Using the spin of an open shell in a 2-RDM bound: 5 electrons in 5 orbitals of the radical cation of aminoacetonitrile with its C2–H8 bond stretched to 1.75 Å

C₂H₄N₂⁺, the radical cation of aminoacetonitrile (SMILES NCC#N, with its heavy atoms numbered from the left), with its C2–H8 bond stretched from 1.10 to 1.75 Å. Bond lengths in Å: N1–H5 1.01. We keep 5 electrons in 5 localized ROHF/cc-pVDZ orbitals of the doublet, and freeze the other 24. Filled in the mean field: 1 = σ(N1–H5), 2 = σ(C2–H8). Half filled: 3 = p(N1). Empty: 4 = σ*(C2–H8), 5 = σ*(N1–H5).

H = Σ h_pq E_pq + ½ Σ (pq|rs)(E_pq E_rs − δ_qr E_ps), where E_pq = a_p†a_q + b_p†b_q, and a and b annihilate up and down electrons. Our bounds are for this finite model, defined by these rounded integrals, with h_pq = h_qp, (pq|rs) = (qp|rs) = (rs|pq) and all others zero. Repulsion integrals under 8 were replaced by their mean field. All energies are in millihartree.
h11 = −3026, h22 = −2005, h33 = −2501, h44 = −1606, h55 = −1873, h12 = 33, h13 = 10, h14 = −32, h15 = −258, h23 = 142, h24 = −170, h25 = 35, h34 = −66, h45 = 4
(11|11) = 803, (11|22) = 237, (11|33) = 574, (11|44) = 221, (11|55) = 680, (22|22) = 510, (22|33) = 286, (22|44) = 499, (22|55) = 220, (33|33) = 650, (33|44) = 266, (33|55) = 495, (44|44) = 541, (44|55) = 206, (55|55) = 664
(13|13) = 53, (15|15) = 160, (23|23) = 21, (24|24) = 154, (34|34) = 10, (35|35) = 24
(11|12) = 10, (11|14) = 36, (11|15) = 69, (11|23) = −61, (11|24) = 45, (11|25) = −21, (11|34) = 35, (11|45) = 14, (22|12) = −9, (22|14) = −15, (22|15) = 33, (22|23) = 38, (22|24) = 28, (22|25) = 17, (22|34) = −8, (33|13) = −10, (33|14) = 17, (33|15) = 138, (33|23) = −67, (33|24) = 48, (33|25) = −10, (33|34) = 38, (33|45) = 17, (44|14) = −16, (44|15) = 30, (44|23) = 43, (44|24) = −19, (44|25) = 20, (44|34) = −20, (55|12) = 10, (55|14) = 29, (55|23) = −50, (55|24) = 39, (55|25) = −23, (55|34) = 29, (55|45) = 8
(12|13) = −8, (12|24) = −9, (13|35) = 29, (15|23) = −18, (15|34) = 10, (15|45) = 13, (23|24) = −13, (23|34) = −9, (24|34) = 30, (24|45) = 14

How cheaply can we narrow the window on the energy E of the lowest doublet, and how much comes from its spin alone? The variational 2-RDM (two-electron reduced density matrix) lower bound, or bootstrap, is a semidefinite program. Its unknowns are the one- and two-body moments (expectation values), and it minimizes ⟨H⟩ under conditions that the true state meets. The moments that it finds, the minimizer, need not be those of any state. They can be taken real, and averaged over spin rotations. For an open shell, averaging over rotations makes the program smaller but the bound weaker. We start with the sum rules ⟨N⟩ = 5, ⟨E_pq N⟩ = 5⟨E_pq⟩ and ⟨S²⟩ = ¾, and with ⟨O†O⟩ ≥ 0 for every O that removes two electrons (the P condition), adds two (Q) or moves one (G). Our plan from the start is to take the state with Sz = S in place of the average over rotations. In the first step we compare that with some cheap conditions, and then we set a target for the gap. At each later step we try further conditions, going on to larger ones, up to a limit, if none gains much. We shortlist them by their results, and from that list keep the cheapest that meets the target, or else the cheapest that gains at least nine tenths as much as the best.

For orbital 1, say, α1 = a1†a1, β1 = b1†b1, α1′ = 1 − α1, n1 = E11, m1 = 2 − n1, q1 = n1 − 1, S1 is its spin, and z1, s1 and d1 project on zero, single and double occupation. A configuration lists the number of electrons in each orbital. The upper bound comes from a trial state, here the lowest doublet eigenvector, at −8706.130. Its main configurations, with their weights rounded down, are 22100 94.2%, 20120 4.2%, 02102 0.62%, 21110 0.31%, 21020 0.23%, 12101 0.19%. Numbers are computed in floating point unless they are called proved. Proved bounds are rounded outwards. Unproved energies and gains can be off by 1 in their last digit, as we round them so that they add up. Working uses the printed numbers, an expectation value given without working uses the unrounded moments, and a 0 may be a small number rounded.

Step 1. P, Q and G give −8709.051, which leaves a gap of 2.921. We show a few of the moments, rounded, in units of 10⁻⁴. We mostly pick ones that differ a lot from the trial state's, or that a test below depends on.
moment | meaning | trial state | minimizer
m1m2 | holes in σ(N1–H5) times holes in σ(C2–H8) | 17 | 212
m2n5 | holes in σ(C2–H8) times electrons in σ*(N1–H5) | 21 | 222
S2·S4 | spin correlation of σ(C2–H8) and σ*(C2–H8) | 0 | 4
S3·S4 | spin correlation of p(N1) and σ*(C2–H8) | 0 | 37
E51 | an electron from σ(N1–H5) to σ*(N1–H5) | −101 | −121
E53² | a pair from p(N1) to σ*(N1–H5) | 0 | −29
E31E53 | electrons from σ(N1–H5) to p(N1) and from p(N1) to σ*(N1–H5) | −537 | −833
Against the trial state, the minimizer changes the terms of H that move no electrons by +4.85. Among the others, it saves most on moving an electron from σ(N1–H5) to σ*(N1–H5) (−2.14), then a pair from σ(N1–H5) to σ*(N1–H5) (−1.71), then an electron from σ(C2–H8) to p(N1) (−0.98).

In this step we search separately for inequalities that involve the total spin, and reserve up to two numbered tests for them, even if other kinds of test promise more. To find the other numbered tests, we scan thousands of simple inequalities and equations at the minimizer, and pick a few that it breaks, favouring short ones with a large estimated gain.

(1) While σ*(C2–H8) holds one electron, the other orbitals have spin 0 or 1, to make ½ in all. Then S4·S = ½(S² + S4² − (S − S4)²) is ¾ or −¼. So S4·S ≤ ¾ s4.
⟨S4·S⟩ = ⟨¾ s4 + S1·S4 + S2·S4 + S3·S4 + S4·S5⟩ = ¾(54) + 0 + 4 + 37 + (−3) = 78.5
⟨¾ s4 − S4·S⟩ = ¾(54) − 78.5 = −38, which is impossible. The trial state gives 1.6.

Erdahl's T2 condition is ⟨O†O + OO†⟩ ≥ 0 for any sum O of products of a creator followed by two annihilators. The three-body terms cancel.
(2) This tests the amplitude for moving an electron from σ(N1–H5) to σ*(N1–H5) with the T2 operators u = E31a5, v = E31a1 and w = E35a5, writing (u,v) for ⟨u†v + vu†⟩.
(u,u) = ⟨½ m1 + ½ n5 + ½ m1q3 − ½ m1n5 − ½ q3n5 − 2 S1·S3⟩ = ½(183) + ½(187) + ½(12) − ½(363) − ½(13) − 2(3) = −3, which is already impossible
(v,v) = ⟨½ − ½ m1 − ½ q3 + z1 + ½ m1q3⟩ = 5000 − ½(183) − ½(−12) + 90 + ½(12) = 5010.5
(w,w) = ⟨½ + ½ q3 − ½ n5 + d5 − ½ q3n5⟩ = 5000 + ½(−12) − ½(187) + 91 − ½(13) = 4985
(u,v) = ⟨−½ E51m1 − ½ E51q3 − ½ E31E53⟩ = −½(12) − ½(−16) − ½(−833) = 418.5
(u,w) = ⟨½ E51n5 + ½ E31E53⟩ = ½(13) + ½(−833) = −410
(v,w) = ⟨½ E51²⟩ = ½(−1725) = −862.5
For O = 13u − v + w, (O,O) = 169(−3) + 5010.5 + 4985 − 26(418.5) + 26(−410) − 2(−862.5) = −10327.5, which is impossible. The trial state gives 2504.

(3) An orbital that is empty or doubly occupied acts as a spin ½ (Anderson's pseudospin), which adding a pair flips. W = ¼[(n3 − 1)(n5 − 1) − (E35² + E53²)] is a product of the pseudospins of p(N1) and σ*(N1–H5). It is ¼ or −¾ if neither is singly occupied, and otherwise 0. So W ≤ ¼(1 − s3).
⟨¼(1 − s3) − W⟩ = ⟨¼ + ¼ q3 − ¼ s3 − ¼ q3n5 + ½ E53²⟩ = 2500 + ¼(−12) − ¼(9943) − ¼(13) + ½(−29) = −6.5, which is impossible. The trial state gives 4.4. Mixing in 6.5/10.9 ≈ 60% of the trial state would repair it, so alone it can close at most that much of the gap.

T1 is like T2, but for products of three annihilators. T2′ extends T2 by letting each of its two squares add its own single annihilators, on any of the same orbitals, to O. Braces limit O to some orbitals. Three sets in braces give the orbitals for each of O's three factors. We can ask that a few orbitals have a positive reduced density matrix, with only the electron numbers and spins that the other orbitals can complete. Its higher moments are new unknowns, shared with any other condition on those orbitals.
A condition's cost is its number of Lagrange multipliers: one for an equation or inequality, and r(r + 1)/2 for each spin block with r rows, which makes 1000 for P, Q and G. Its least eigenvalue is that of its matrix at the current minimizer, in the moments' units, with a row for each distinct product of operators. Its gain is the rise in the bound when we add it and solve again. A density matrix has a row for each allowed state. Higher moments are chosen to make the least eigenvalue as large as possible, even where kept conditions share them.
Instead of averaging over rotations, we can take the member |ψ⟩ of the multiplet with Sz = S. Its up and down moments are then separate unknowns, the sum rules say that N↑ − 3, N↓ − 2 and S₊ = Σ a_p†b_p annihilate it, and each block has one change in Sz instead of one spin.
To search for good orbitals for a type of condition, we estimate the gains of many choices, solve with up to three of the most promising, and list the best. Other candidates may just take the orbitals of a numbered test. In all we solve with 13 conditions, and list 8.
condition | cost | least eigenvalue | gain
(1) alone | 1 | – | 0.009
(3) alone | 1 | – | 0.013
(2) with any coefficients | 6 | −61 | 0.310
density matrix of {3,5} | 15 | −3.2 | 0.021
T1 on {1,3}{1,3,5}{2,3,5} | 146 | −43 | 1.725
T1 on {1,2,3,5} | 220 | −43 | 1.734
T2′ on {1,2,3,5}†{1,3}{3,5} | 744 | −57 | 1.813
P, Q and G for Sz = S | 2795 | – | 2.511
Taking Sz = S gains most in this table, but we put a low cap on the others' cost. Adding all of T1 instead would gain 2.637 at a cost of 875. As planned, we take Sz = S from now on, and the gap falls to 0.410. We set a target of 0.03.

Step 2. The unit is now 10⁻⁵.
moment | meaning | trial state | minimizer
m1m2 | holes in σ(N1–H5) times holes in σ(C2–H8) | 173 | 1048
m2n5 | holes in σ(C2–H8) times electrons in σ*(N1–H5) | 207 | 1015
α3 − β3 | spin density of p(N1) | 99052 | 98884
α4 − β4 | spin density of σ*(C2–H8) | 416 | 553
E42 | an electron from σ(C2–H8) to σ*(C2–H8) | −3024 | −3007

The negative eigenvalues of the whole T1 matrix, over spin orbitals, add up to −1768 in those units, with most weight on products of the orbitals 245 (13%), 145 (12%), 125 (9%) and 135 (8%). Those of T2 add up to −8235, led by 4†24 (4%), 5†15 (4%), 1†24 (4%) and 3†15 (4%).

(4) In a doublet, the spins of σ(N1–H5) and σ*(N1–H5) are correlated equally along every axis, since 3 S1z S5z − S1·S5 has spin 2, which can't couple ½ to ½.
⟨3 S1z S5z − S1·S5⟩ = ⟨−½ α1′α5 + ½ β1′α5 + ½ α1′β5 + a1†b5†b1a5 − ½ β1′β5⟩ = −½(720) + ½(811) + ½(677) + (−14) − ½(768) = −14, which is impossible.

(5) This tests the amplitude for moving two electrons from σ(N1–H5) and p(N1) to σ(C2–H8) and σ*(N1–H5) with the T1 operators u = b2a4a5, v = b1a2a5 and w = a1b3a4.
(u,u) = ⟨β2α4α5 + β2′α4′α5′⟩ = ⟨β2′ − β2′α4 − β2′α5 + α4α5⟩ = 4840 − 4791 − 364 + 282 = −33, which is already impossible
(v,v) = ⟨β1α2α5 + β1′α2′α5′⟩ = ⟨α5 + β1′α2′ − β1′α5 − α2′α5⟩ = 858 + 217 − 811 − 230 = 34
(w,w) = ⟨α1β3α4 + α1′β3′α4′⟩ = ⟨α1′ − α1′β3 − α1′α4 + β3α4⟩ = 726 − 126 − 261 + 379 = 718
(u,v) = ⟨a4†b2†b1a2⟩ = 54
(u,w) = ⟨a5†b2†b3a1⟩ = −129
(v,w) = 0
For O = 5u − 2v + w, (O,O) = 25(−33) + 4(34) + 718 − 20(54) + 10(−129) − 4(0) = −2341, which is impossible. The trial state gives 590.

(6) X = α4 + α5 − β2′ takes integer values, so X(X − 1) ≥ 0.
⟨½X(X − 1)⟩ = ⟨β2′ − β2′α4 − β2′α5 + α4α5⟩ = 4840 − 4791 − 364 + 282 = −33, which is impossible. The trial state gives 22.2. So alone it can close at most 33/55.2 ≈ 60% of the gap.

Spin-resolved P, Q and G count only the part of O|ψ⟩ whose spin equals its Sz = M ≥ 0. With O′ = [S₊, O] and O″ = [S₊, O′], its squared norm is ⟨O†O⟩ − ⟨O′†O′⟩/(2M + 2) + ⟨O″†O″⟩/(2(2M + 2)(2M + 3)). The quadrupole sum rules say that all two-body operators of spin 2 have zero expectation in a doublet.
We solve with 16 conditions, and list 12.
condition | cost | least eigenvalue | gain
(6) alone | 1 | – | 0.001
(6) for every choice of orbitals | 30 | – | 0.001
quadrupole sum rules | 55 | – | 0.074
T2′ on {1,2} | 216 | 32 | 0.000
spin-resolved P | 380 | −49 | 0.021
spin-resolved Q | 380 | −28 | 0.018
T2′ on {1,5}†{3}{1,3,5} | 440 | −58 | 0.062
T1 on {3}{1,2,3}{1,3,4,5} | 450 | −75 | 0.141
T1 on {1,2}{1,4}{3,5} | 462 | −99 | 0.025
T2 on {1,4,5}†{3}{1,3,5} | 504 | −62 | 0.085
density matrices of {1,2,5}, {1,3,5} and {3,4,5} | 615 | – | 0.184
spin-resolved G | 1600 | −63 | 0.101
We keep the density matrices of {1,2,5}, {1,3,5} and {3,4,5}, and the gap falls to 0.226.

Step 3.
moment | meaning | trial state | minimizer
m1n4 | holes in σ(N1–H5) times electrons in σ*(C2–H8) | 167 | 396
α3 − β3 | spin density of p(N1) | 99052 | 99029
α4 − β4 | spin density of σ*(C2–H8) | 416 | 435
E32n3 | an electron from σ(C2–H8) to p(N1), times electrons in p(N1) | 509 | 370
E31E52 | electrons from σ(N1–H5) to p(N1) and from σ(C2–H8) to σ*(N1–H5) | −1056 | −1652

The negative eigenvalues of T1 add up to −845, led by 124 (13%), 245 (11%), 345 (9%) and 123 (8%). Those of T2 add up to −3820, led by 3†24 (4%), 4†24 (4%), 1†24 (3%) and 5†24 (3%).

(7) In a doublet, the spins of σ(C2–H8) and σ*(C2–H8) are correlated equally along every axis, since 3 S2z S4z − S2·S4 has spin 2, which can't couple ½ to ½.
⟨3 S2z S4z − S2·S4⟩ = ⟨−½ α2′α4 + ½ β2′α4 + ½ α2′β4 + a2†b4†b2a4 − ½ β2′β4⟩ = −½(4491) + ½(4722) + ½(4254) + (−1) − ½(4490) = −3.5, which is impossible.

(8) This tests the amplitude for moving an electron from σ(C2–H8) to p(N1) with the T1 operators u = a2b3a4, v = a3b3a4, w = a2b2a4 and x = a3b3a5.
(u,u) = ⟨α2β3α4 + α2′β3′α4′⟩ = ⟨α2′ − α2′β3 − α2′α4 + β3α4⟩ = 183
(v,v) = ⟨α3β3α4 + α3′β3′α4′⟩ = ⟨1 − α3 − β3 − α4 + α3β3 + α3α4 + β3α4⟩ = 76
(w,w) = ⟨α2β2α4 + α2′β2′α4′⟩ = ⟨α4 + α2′β2′ − α2′α4 − β2′α4⟩ = 44
(x,x) = ⟨α3β3α5 + α3′β3′α5′⟩ = ⟨1 − α3 − β3 − α5 + α3β3 + α3α5 + β3α5⟩ = 266
(u,v) = ⟨−a3†a2 + a3†a2β3 + a3†a2α4⟩ = −117
(u,w) = ⟨−b3†b2α2′ + b3†b2α4⟩ = −89
(u,x) = ⟨a3†a5†a4a2⟩ = 55
(v,w) = ⟨a3†b3†b2a2⟩ = 44
(v,x) = ⟨−a5†a4 + a5†a4α3 + a5†a4β3⟩ = 30
(w,x) = 0
For O = 3u + 3v + 2w − x, (O,O) = 9(183) + 9(76) + 4(44) + 266 + 18(−117) + 12(−89) − 6(55) + 12(44) − 6(30) − 4(0) = −383, which is impossible. The trial state gives 122.

We solve with 14 conditions, and list 11.
condition | cost | least eigenvalue | gain
(8) with any coefficients | 10 | −18 | 0.006
quadrupole sum rules | 55 | – | 0.013
(8) for every choice of orbitals | 120 | – | 0.006
T2′ on {1,2} | 216 | 95 | 0.000
spin-resolved P | 380 | −11 | 0.006
spin-resolved Q | 380 | −15 | 0.005
T1 on {3}{1,2,3}{1,3,4,5} | 450 | −38 | 0.059
T1 on {1,5}{2,3}{2,3,4} | 548 | −59 | 0.092
T2 on {1,5}†{2,3}{2,3,4} | 548 | −55 | 0.071
density matrices of {1,2,4}, {2,3,4} and {2,3,5} | 615 | – | 0.056
spin-resolved G | 1600 | −31 | 0.032
We keep T1 on {1,5}{2,3}{2,3,4}, and the gap falls to 0.134.

Step 4.
moment | meaning | trial state | minimizer
m1m2 | holes in σ(N1–H5) times holes in σ(C2–H8) | 173 | 282
m1n4 | holes in σ(N1–H5) times electrons in σ*(C2–H8) | 167 | 265
α2 − β2 | spin density of σ(C2–H8) | 259 | 276
α3 − β3 | spin density of p(N1) | 99052 | 99013
E51² | a pair from σ(N1–H5) to σ*(N1–H5) | −16179 | −16236
Against the trial state, the minimizer changes the terms of H that move no electrons by +0.391. Among the others, it saves most on moving a pair from σ(N1–H5) to σ*(N1–H5) (−0.091), then an electron from σ(N1–H5) to σ*(N1–H5) (−0.068), then two electrons from σ(N1–H5) and σ(C2–H8) to p(N1) and σ*(N1–H5) (−0.058).

The negative eigenvalues of T1 add up to −514, led by 245 (12%), 135 (11%), 124 (10%) and 234 (10%). Those of T2 add up to −2032, led by 1†24 (6%), 4†24 (5%), 3†24 (4%) and 2†24 (4%).

(9) In a doublet, the spins of σ(N1–H5) and p(N1) are correlated equally along every axis, since S1·S3 − 3 S1z S3z has spin 2, which can't couple ½ to ½.
⟨S1·S3 − 3 S1z S3z⟩ = ⟨½ α1′α3 − ½ β1′α3 − ½ α1′β3 − a1†b3†b1a3 + ½ β1′β3⟩ = ½(699) − ½(744) − ½(23) − 48 + ½(160) = −2, which is impossible.

We solve with 18 conditions, and list 12. From a long list like this one we also drop some at random, but never the best of all.
condition | cost | least eigenvalue | gain
quadrupole sum rules | 55 | – | 0.009
T2 on {1,4}†{2,4}{2,4} | 116 | −3.5 | 0.000
T2′ on {1,2} | 216 | 64 | 0.000
T1 on {2,3}{2,3}{1,3,4,5} | 318 | −35 | 0.026
spin-resolved P | 380 | −3.8 | 0.002
spin-resolved Q | 380 | −4.3 | 0.002
T2′ on {1,2,4}†{2,4}{2,4} | 474 | −22 | 0.001
T2 on {1,5}†{2,3}{2,3,4} | 548 | 0.11 | 0.000
density matrices of {1,2,4}, {2,3,4} and {2,3,5} | 615 | – | 0.023
T1 on {2,3,4,5} | 620 | −24 | 0.024
density matrices of {1,2,4}, {1,4,5}, {2,3,4} and {2,3,5} | 820 | – | 0.038
spin-resolved G | 1600 | −17 | 0.022
The last addition has cut the gain of T2 on {1,5}†{2,3}{2,3,4} from 0.071 to 0.000. We keep the density matrices of {1,2,4}, {1,4,5}, {2,3,4} and {2,3,5}, and the gap falls to 0.096.

Step 5. The unit is now 10⁻⁶.
moment | meaning | trial state | minimizer
m1m2 | holes in σ(N1–H5) times holes in σ(C2–H8) | 1734 | 2243
m2n5 | holes in σ(C2–H8) times electrons in σ*(N1–H5) | 2072 | 2550
α3 − β3 | spin density of p(N1) | 990521 | 990271
α4 − β4 | spin density of σ*(C2–H8) | 4165 | 4280
E51² | a pair from σ(N1–H5) to σ*(N1–H5) | −161790 | −162177

The negative eigenvalues of T1 add up to −3081, led by 135 (13%), 245 (11%), 125 (11%) and 145 (11%). Those of T2 add up to −12062, led by 4†24 (5%), 2†15 (5%), 1†24 (4%) and 3†24 (4%).

(10) In a doublet, the spins of σ(N1–H5) and σ*(C2–H8) are correlated equally along every axis, since 3 S1z S4z − S1·S4 has spin 2, which can't couple ½ to ½.
⟨3 S1z S4z − S1·S4⟩ = ⟨−½ α1′α4 + ½ β1′α4 + ½ α1′β4 + a1†b4†b1a4 − ½ β1′β4⟩ = −½(502) + ½(649) + ½(377) + 7 − ½(583) = −22.5, which is impossible.

We solve with 17 conditions, and list 12.
condition | cost | least eigenvalue | gain
quadrupole sum rules | 55 | – | 0.010
T2′ on {1,2} | 216 | 505 | 0.000
T1 on {2,3}{2,3}{1,3,4,5} | 318 | −111 | 0.007
spin-resolved Q | 380 | −49 | 0.002
spin-resolved P | 380 | −35 | 0.002
T1 on {3}{1,3,4}{2,3,4,5} | 450 | −105 | 0.009
density matrices of {1,2,3}, {1,3,4} and {2,4,5} | 615 | – | 0.013
T2′ on {2,3,4}†{1}{1,4,5} | 1034 | −175 | 0.001
T2 on {2,3,4}†{1,5}{1,4,5} | 1212 | −233 | 0.004
spin-resolved G | 1600 | −125 | 0.012
all of T1 | 2660 | −330 | 0.069
T2 on {1,2,3,4,5}†{1,3}{1,3,5} | 3320 | −167 | 0.002
We keep all of T1, and the gap falls to 0.027.

That meets the target. All three spin-resolved conditions and the quadrupole sum rules, in place of our additions, would leave 0.247. Leaving out each addition in turn would lose 0.003, 0.000, 0.001 and 0.069. So the density matrices of {1,2,4}, {1,4,5}, {2,3,4} and {2,3,5}, the costliest that the target can spare, could now be dropped, which would save 820 and leave a gap of 0.028. For comparison, P, Q and G for Sz = S would leave 0.030 with all of T1 at a cost of 2660, or 0.001 with all of T2′ at a cost of 36960.

For the conditions that we kept, the Lagrange multipliers write H as a constant plus terms with nonnegative expectation values (a sum-of-squares certificate, too long to print). Rounding them and the trial state, checking in exact arithmetic and rounding the result outwards proves −8706.158 ≤ E ≤ −8706.130.
Evaluating the certificate in the trial state shows where the remaining gap is, rounded so as to add up: 0.002 in P, 0.001 in Q, 0.012 in G, 0.003 in the density matrices of {1,2,5}, {1,3,5} and {3,4,5}, 0.001 in the density matrices of {1,2,4}, {1,4,5}, {2,3,4} and {2,3,5} and 0.008 in all of T1. The other condition has under 0.001.